A particle in a nonomino

· A B C D
· E F G ·
H I · · ·

A to I are unit squares. Bound the lowest eigenvalue λ of the continuum −∇² in the lettered region, with ψ = 0 on its walls. Which shared edges matter most to the lower bound?

Bounds are rounded outwards (lower ones down, upper ones up). Gaps, losses and percentages come from the printed bounds.

Enlarging the region lowers λ, so the enclosing 5×3 box gives λ ≥ π²(1/25 + 1/9) ≥ 1.491. Rounding it into a disc of the same area 9 also lowers it (Faber–Krahn), so λ ≥ 2.4048²π/9 ≥ 2.018. Along a wall-to-wall chord of length ℓ, the kinetic energy is at least π²/ℓ² per unit probability. Summed over the axis-parallel chords through a point, 1/ℓ² is 1/16 + 1/9 = 25/144 in A; 1/9 + 1/9 = 2/9 in E; 1/16 + 1/4 = 5/16 in B and C; 1/9 + 1/4 = 13/36 in F, G and I; 1/16 + 1 = 17/16 in D; 1/4 + 1 = 5/4 in H. So λ ≥ 25π²/144 ≥ 1.713.

The inscribed 3×2 rectangle ABCEFG gives λ ≤ 13π²/36 ≤ 3.565. A better trial state mixes the normalized ground states of three rectangles, each extended by zero: u₁ on ABCEFG (3×2, level 3.565), u₂ on ABCD (4×1, level 10.49) and u₃ on AEI (1×3, level 10.97). Where they overlap, (∫uᵢuⱼ, ∫∇uᵢ·∇uⱼ) is (0.534, 1.65) for u₁u₂; (0.290, 0.637) for u₁u₃; (0.0859, 0.148) for u₂u₃. These are rounded to the safe side, and ψ = 50u₁ + 2u₂ + 3u₃ has ∫ψ² ≥ 2707.8308 and ∫|∇ψ|² ≤ 9576.066, so λ ≤ 3.537.

Hersch's method gives each shared edge its own number p, and adds p∫ψ² over that edge to the energy on one side and −p∫ψ² on the other, which changes nothing in total. Each square then separates into intervals with these Robin coefficients at their ends (∞ at walls), and λ is at least the lowest square's level. The table gives each interval's two coefficients and its ground state, with rounded constants and coordinates measured within the square, and adds up the exact levels, each rounded down.

square | x ends: ground state | y ends: ground state | level ≥
A | (∞, −0.6): sin(1.05x) | (−0.13, ∞): sin(1.48(1−y)) | 1.10 + 2.20 = 3.30
B | (0.6, 0.54): cos(1.02x − 0.53) | (−0.1, ∞): sin(1.50(1−y)) | 1.03 + 2.26 = 3.29
C | (−0.54, 2.59): sin(0.619(1−x) + 0.23) | (0.24, ∞): sin(1.71(1−y)) | 0.38 + 2.92 = 3.30
D | (−2.59, ∞): sinh(2.56(1−x)) | (∞, ∞): sin(πy) | −6.55 + 9.86 = 3.31
E | (∞, −0.19): sin(1.44x) | (1.7, 0.13): sin(1.11y + 0.58) | 2.07 + 1.23 = 3.30
F | (0.19, 0.51): cos(0.800x − 0.23) | (∞, 0.1): sin(1.63y) | 0.64 + 2.66 = 3.30
G | (−0.51, ∞): sin(1.15(1−x)) | (∞, −0.24): sin(1.40y) | 1.33 + 1.96 = 3.29
H | (∞, −2.59): sinh(2.56x) | (∞, ∞): sin(πy) | −6.55 + 9.86 = 3.31
I | (2.59, ∞): sin(2.40(1−x)) | (∞, −1.7): sinh(1.55y) | 5.73 − 2.42 = 3.31

Hence λ ≥ 3.29, set by B and G. Subdividing tightens this. Each row below uses the optimal p on its grid for the lower bound, and Rayleigh–Ritz with piecewise biquadratic functions for the upper one. Graded parts grow as 1:3:5:… from both ends.

parts per side | numbers p | functions | lower | upper | gap/upper | time
1 | 10 | 21 | 3.30 | 3.47 | 4.9% | 6 ms
2 equal | 56 | 113 | 3.361 | 3.430 | 2.0% | 10 ms
4 equal | 256 | 513 | 3.392 | 3.423 | 0.91% | 30 ms
8 equal | 1088 | 2177 | 3.407 | 3.421 | 0.41% | 90 ms
8 graded | 1088 | 2177 | 3.4130 | 3.4196 | 0.19% | 0.1 s
16 graded | 4480 | 8961 | 3.4174 | 3.4193 | 0.056% | 0.4 s

The certificate's 3.29 closes 91% of the gap between Faber–Krahn's 2.018 and the upper bound 3.4193.

The undivided squares give 3.303 with optimal p. Here one edge at a time is held at p = 0, a plain Neumann cut, and the others are re-optimized.

edge | size of its best p | λ ≥ | loss
E–I | 1.70 | 3.108 | 0.195
C–D | 2.59 | 3.145 | 0.158
A–B | 0.60 | 3.202 | 0.101
B–C | 0.55 | 3.212 | 0.091
F–G | 0.50 | 3.226 | 0.077
H–I | 2.59 | 3.227 | 0.076
E–F | 0.19 | 3.283 | 0.020
C–G | 0.25 | 3.285 | 0.018
B–F | 0.10 | 3.292 | 0.011
A–E | 0.13 | 3.299 | 0.004